Glauber dynamics of the Ising ferromagnet in a field on the kagome lattice

Every site of the kagome lattice (each site has 4 neighbours) has a spin + or −. A configuration's weight has a factor 5/3 per bond with equal spins and 2 per +. At rate 1 each site is redrawn given the rest. Bound the generator's least nonzero decay rate Δ, for all large periodic systems whose sides are multiples of 6 cells.

All bounds and ranges are rounded outwards (lower limits down, upper ones up). The percentage width comes from the printed bounds.

Dobrushin's bound. A one-site difference between two coupled copies heals at rate 1. It spreads to a neighbour no faster than its influence, the total variation by which it changes that neighbour's law. So Δ ≥ 1 − Σ influence. Throughout, outside neighbours are treated as independent, even if shared or adjacent, which only adds cases. A site's law, as one neighbour (the partner) changes, with one row for each value of its odds:
other neighbours | odds +:− without the partner | P(+) if the partner is +, − | influence (decimals rounded up)
+++ | 250:27 | 1250/1331, 50/59 | 0.0917
++− | 10:3 | 50/59, 2/3 | 32/177
+−− | 6:5 | 2/3, 18/43 | 32/129
−−− | 54:125 | 18/43, 162/787 | 0.2128
Here 1 − (4·32/129) gives Δ ≥ 1/129.

Pairs. Minus the generator is a sum H of projectors hₓ = 1 − (conditional average over site x), which commute unless adjacent, so H² ≥ H + Σ{h,h′} over bonds. Also {h,h′} ≥ −c(h + h′), with c the two sites' maximal correlation given the rest. The largest distinct values:
their odds without each other | joint weights | c²
6:5, 6:5 | [[36,18], [18,25]] | 576²/(54·43·54·43) = 1024/16641
So the largest c equals the largest influence, and this gains nothing on Dobrushin.

The coefficient of h may depend on the other sites, which h leaves alone. An exact check shows {h,h′} + ah + a′h′ ≥ 0 with these a, listed by the site's odds without its partner, for partner +, −:
250:27 → 0.208, 0.021; 10:3 → 0.27, 0.08; 54:125 → 0.345, 0.208; 6:5 → 0.335, 0.162
Over its bonds, a site's a add up to 4·0.208 = 0.832 amid ++++; 0.021 + 3·0.27 = 0.831 amid +++−; 2·0.08 + 2·0.335 = 0.83 amid ++−−; 0.345 + 3·0.162 = 0.831 amid +−−−; 4·0.208 = 0.832 amid −−−−. The largest possible sum is 0.832, so Δ ≥ 0.168.

Clusters. A semidefinite program shares the products in H² among the bonds and the connected sets of k sites, so that each set's Σb{h,h′} + Σah is ≥ 0 for every boundary. Then Δ ≥ 1 − Σa, summed over the sets that contain a site.
k | shapes | boundary cases | Δ ≥ (each a constant) | Δ ≥ (each a depends on the neighbours) | unknowns in the latter | seconds
2 | 1 | 10 | 0.00774 | 0.171 | 8 | 0.02
3 | 2 | 50 | 0.0873 | 0.225 | 37 | 0.09
4 | 2 | 136 | 0.100 | 0.277 | 68 | 1
5 | 4 | 517 | 0.145 | 0.355 | 154 | 22
Without the positive products of non-neighbours, k = 5 gives 0.230.

Upper bound. Δ ≤ ⟨H²⟩/⟨H⟩ for any test function. Take Σεₓuₓ, with u = 1, −1 on +, − and ε of one sign. With dₓ = hₓuₓ, the ratio is 1 + 2Σ_bonds Re(ε*ε′)⟨dd′⟩/Σ_sites |ε|²⟨d²⟩. Each average lies between its extremes over all boundary conditions of a surrounding patch:
patch | ⟨d²⟩ | ⟨dd′⟩ | Δ ≤
7 sites (0.01 s) | 0.328 to 0.711 | −0.143 to −0.039 | 0.781
10 sites (0.02 s) | 0.337 to 0.646 | −0.126 to −0.041 | 0.747
14 sites (0.03 s) | 0.349 to 0.528 | −0.0991 to −0.0433 | 0.672
20 sites (0.6 s) | 0.353 to 0.454 | −0.0714 to −0.0452 | 0.602
Per cell, the last is 1 + (−12·0.0452)/(3·0.454). So 0.355 ≤ Δ ≤ 0.602, a width of 41% of the upper bound.